Barta's bound for the XXZ model on a polyhedron of 12 quadrilaterals

For 14 spins 1/2, H = Σ (SᵢˣSⱼˣ + SᵢʸSⱼʸ + 0.5 SᵢᶻSⱼᶻ) over 24 bonds: the path 1–2–…–14, 1–4, 1–14, 2–7, 3–6, 5–10, 5–14, 7–10, 7–14, 8–13, 9–12, 11–14. Bound the lowest energy E with total Sᶻ = 0, and the step from E to the lowest energy with Sᶻ = 1.

Bounds are rounded outwards (lower ones down, upper ones up) unless marked “about”, and the stars' minima are rounded down. Errors and the step's range come from the printed bounds.

Rotating the sublattice {1,3,5,7,9,11,13} by π about z (Marshall) makes every exchange element −1/2, so E ≥ min Hψ/ψ for any ψ > 0 on the 3432 configurations with 7 spins down. If a counts antiparallel bonds, ψ = 1 has Hψ/ψ = 3 − 0.75a. As a is at most 24 and averages 24×2×7×7/(14×13) = 168/13, −15 ≤ E ≤ −6.692.

Take ψ = tᵃ with t = 1.17. Exchanging an antiparallel bond's spins adds −½t^(the change in a) to the diagonal energy. The worst configuration at each a:
a | configurations | down spins of the worst | Hψ/ψ
24 | 2 | {1,3,5,7,9,11,13} | −3 − ½(10t⁻⁴ + 4t⁻⁵ + 7t⁻⁶ + 2t⁻⁷ + t⁻⁸) ≥ −8.421
20 | 24 | {1,3,5,7,8,11,12} | −2 − ½(4 + t⁻¹ + t⁻² + t⁻³ + 10t⁻⁴ + 3t⁻⁵) ≥ −8.458
19 | 16 | {1,3,5,7,8,10,12} | −1.75 − ½(t + 2 + 2t⁻¹ + 6t⁻² + 2t⁻³ + 6t⁻⁴) ≥ −8.607
18 | 60 | {1,2,5,6,9,11,13} | −1.5 − ½(2t² + 3 + t⁻¹ + 4t⁻² + 3t⁻³ + 5t⁻⁴) ≥ −8.528
17 | 48 | {1,2,5,6,8,10,12} | −1.25 − ½(t³ + t² + t + 3 + t⁻¹ + 5t⁻² + 2t⁻³ + 3t⁻⁴) ≥ −8.499
16 | 300 | {1,4,6,7,8,10,12} | −1 − ½(t⁴ + 2t² + 4 + 3t⁻¹ + 4t⁻² + t⁻³ + t⁻⁴) ≥ −8.628
15 | 296 | {2,4,5,7,8,10,12} | −0.75 − ½(t⁴ + t³ + t² + 2t + 5 + t⁻¹ + 3t⁻² + t⁻⁴) ≥ −8.633
14 | 596 | {2,4,7,8,10,11,12} | −0.5 − ½(3t⁴ + t² + 4 + 2t⁻¹ + 4t⁻²) ≥ −8.312
13 | 576 | {1,2,5,6,9,10,12} | −0.25 − ½(t⁴ + t³ + 2t² + 3t + 6) ≥ −8.112
12 | 600 | {2,3,4,7,8,10,11} | −½(t⁴ + 7t² + 2t + 2) ≥ −7.899
11 | 480 | {2,4,5,7,8,9,10} | 0.25 − ½(t⁵ + 3t⁴ + t³ + t² + t + 4) ≥ −7.728
10 | 228 | {1,2,4,7,8,9,10} | 0.5 − ½(5t⁴ + t³ + 2t² + t + 1) ≥ −7.440
9 | 160 | {3,4,5,6,9,10,12} | 0.75 − ½(t⁷ + 4t⁴ + t³ + t² + t + 1) ≥ −7.069
8 | 34 | {2,3,6…10} | 1 − ½(t⁸ + 4t⁴ + 2t³ + t²) ≥ −6.790
7 | 8 | {1,2,3,4,6,7,8} | 1.25 − ½(t⁵ + 2t⁴ + 2t³ + 2t²) ≥ −4.691
6 | 4 | {7…13} | 1.5 − ½(t⁶ + 4t² + 1) ≥ −3.021
So E ≥ −8.633. Raising t worsens the row a = 15, and lowering it a = 19. Numerically, those values of a hold 15% and 5.0% of the true state's weight.

For comparison, a star of d bonds with Sᶻ = m has its lowest level at −Δ/4 − ½√((d+1)²/4 + (Δ² − 1)m²) if |m| ≤ (d − 1)/2, where Δ = 0.5 is the zz coupling. Its polarized states, at Δd/4, lie higher. H is the sum of the stars of 3, 4 and 5 bonds around {1,3,5,7,9,11,13}, with the minima −0.125 − 4/4, −0.125 − ½√(2.5² − 0.75×0.5²) and −0.125 − 6/4, so E ≥ −5×1.125 − 1.357 − 1.625 = −8.607.

The eigenvector certifies −7.69606 ≤ E ≤ −7.69605. Barta's and Rayleigh's bounds, each optimized, with parameters counted after symmetry and errors relative to that upper end:
  tᵃ (1 parameter): −8.628 (12%) and −7.525 (2.2%)
  a factor per bond (13 parameters): −8.450 (9.8%) and −7.577 (1.5%)
  + pairs at distance 2 (30 parameters, 0.1 s): −8.074 (4.9%) and −7.662 (0.44%)
  + all pairs (42 parameters, 0.3 s): −8.008 (4.1%) and −7.674 (0.29%)
Rayleigh's best t is about 1.219, and at its unrounded value Barta's bound is about −8.9.

With 6 spins down, such functions give [−7.704, −7.397]. So by them alone the step lies between −7.704 + 7.674 = −0.03 and −7.397 + 8.008 = 0.611, which doesn't even show its sign. That sector's eigenvector certifies [−7.40878, −7.40877], and the two eigenvectors narrow the difference to [0.28727, 0.28729].